Closed-form bounds for a C₂₄H₁₆ hydrocarbon with five hexagons in the Hubbard model

The molecule is C₂₄H₁₆, with the SMILES C=C1C=CC2=C(C3=CC=CC=C3)C=CC3=CC4=CC=CC=C4C1=C32. Its 24 carbons, numbered in that order, have one π orbital each, and the 28 bonds are 1–2–…–12, 13–14–…–24, 2–23, 5–24, 6–13, 7–12, 15–24 and 17–22. The Hamiltonian is H = −t Σ hᵢⱼ + U Σ nᵢ↑nᵢ↓, where hᵢⱼ = Σσ (c†ᵢσ cⱼσ + h.c.) hops along a bond. Here t = 1 and U = 2, so energies are in units of t.

We bracket E₀, the lowest energy of this finite lattice model with 24 π electrons, from the bond graph and its spectrum. Working figures are rounded, while bounds come from interval arithmetic.

Bounds are rounded outwards (lower ones down, upper ones up), and working figures to the nearest. Gaps and percentages come from the printed bounds.

The graph is bipartite, with the 12 atoms 1, 3, 5, 7, 9, 11, 13, 15, 17, 19, 21 and 23 on one sublattice and 12 on the other, so by Lieb's theorem the ground state has spin 0. Its adjacency matrix A has no zero eigenvalues, and the eigenvalues are ±x, where y = x² solves y¹² − 28y¹¹ + 337y¹⁰ − … + 64 = 0. So x = 2.57049, 2.23518, 1.99562, 1.84681, 1.56598, 1.24519, 1.17960, 1.14846, 1, 0.85975, 0.70356 and 0.23643. Dropping the repulsion gives E₀ ≥ −2Σx ≥ −33.175.

Langer and Mattis's bound splits H − 12 by spin, into two copies of Tσ + 0.5Σsᵢ(nᵢσ − ½), where Tσ is one spin's hopping and sᵢ = 2nᵢ,−σ − 1 = ±1 is conserved. With s the diagonal matrix of those signs, each is at least −½tr√(A² + 0.25 − 0.5(As + sA)). Changing sign on one sublattice reverses only the last term, so by concavity it can be dropped:
E₀ ≥ 12 − tr√(A² + 0.25) ≈ 12 − 2(2.6187 + 2.2904 + 2.0573 + 1.9133 + 1.6439 + 1.3418 + 1.2812 + 1.2526 + 1.1180 + 0.9946 + 0.8631 + 0.5531) = −23.8560, and the certified bound is E₀ ≥ −23.856.

Counting closed walks avoids the eigenvalues. From tr A² = 56, Jensen's inequality gives E₀ ≥ 12 − 24√(7/3 + 0.25) ≥ −26.575. The graph has 28 bonds, 41 two-bond paths, 61 three-bond paths, nine three-armed stars and five 6-cycles, so tr A⁴ = 2×28 + 4×41 = 220 and tr A⁶ = 2×28 + 12×41 + 6×61 + 12×9 + 12×5 = 1082. The Gauss rule with these moments of y = x² has nodes at the roots of 134y² − 853y + 762, 1.0748 and 5.2909, with weights 16.8358 and 7.1642. It can only overestimate √(y + 0.25), whose fourth derivative is negative, so E₀ ≥ −24.242, which recovers 86% of the 2.719 that Jensen lost.

For upper bounds, let the two spins fill the negative levels of −A with opposite staggered potentials ±Δ. At Δ = 0.2, with ω = √(x² + Δ²), each eigenvalue ±x contributes −x²/ω to the hopping energy and Δ/ω to the total staggered moment.

x | eigenvalues | ω | x²/ω | Δ/ω
2.57049 | 2 | 2.57826 | 2.56274 | 0.07757
2.23518 | 2 | 2.24411 | 2.22629 | 0.08912
1.99562 | 2 | 2.00562 | 1.98567 | 0.09972
1.84681 | 2 | 1.85761 | 1.83607 | 0.10767
1.56598 | 2 | 1.57870 | 1.55336 | 0.12669
1.24519 | 2 | 1.26115 | 1.22943 | 0.15859
1.17960 | 2 | 1.19643 | 1.16301 | 0.16716
1.14846 | 2 | 1.16574 | 1.13144 | 0.17156
1.00000 | 2 | 1.01980 | 0.98058 | 0.19612
0.85975 | 2 | 0.88271 | 0.83739 | 0.22657
0.70356 | 2 | 0.73143 | 0.67675 | 0.27344
0.23643 | 2 | 0.30968 | 0.18051 | 0.64583

The hopping energy is −32.72648, and the moment per atom is m = 0.195003. Each atom's double occupancy is (1 − mᵢ²)/4, and uneven moments only lower the total, so this spin-density wave's repulsion is at most 12(1 − m²) ≈ 11.54369, and E₀ ≤ −21.182. A self-consistent unrestricted determinant reaches −21.266, with |n↑ − n↓| = 0.65 (1), 0.36 (16), 0.28 (14), 0.27 (3), 0.26 (4), 0.23 (2, 6), 0.21 (23), 0.19 (13, 18), 0.17 (5, 21), 0.16 (20), 0.15 (19), 0.14 (15, 22), 0.12 (17, 24), 0.11 (8, 12), 0.10 (10) and 0.08 (7, 9, 11) on the atoms in brackets.

The free determinant Φ can also be mixed with Σ(nᵢ↑ − ½)(nᵢ↓ − ½)Φ. Φ's bond orders pᵢⱼ = (sign A)ᵢⱼ run from 0.397 on 6–7 to 0.792 on 3–4. Before rounding, they have Σp⁴ = 4.1618 over all pairs and Σp³ = 6.3164 over bonds. By Wick's theorem the new state has norm² v = (24 + 2×4.1618)/16 = 2.0202, and lies (33.1741 + 2×6.3164)/(4v) = 5.6686 above Φ. This two-state mixture has about −21.1741 + 2.8343 − √(2.8343² + 4v), and gives E₀ ≤ −22.354.

With the two-state mixture, −23.856 ≤ E₀ ≤ −22.354, a gap of 6.7% of that state's binding energy from separate atoms. Redoing the closed-form constructions at other U, with Δ retuned (to 0, the free determinant, for U ≤ 1), gives:

U | E₀ ≥ | ≤ spin-density wave | ≤ two-state mixture | gap to the best of these
0.5 | −30.371 | −30.174 | −30.261 | 0.36%
1 | −27.922 | −27.174 | −27.510 | 1.5%
4 | −18.094 | −12.833 | −12.692 | 41%
8 | −11.751 | −6.834 | 5.942 | 72%
16 | −6.626 | −3.478 | 42.743 | 91%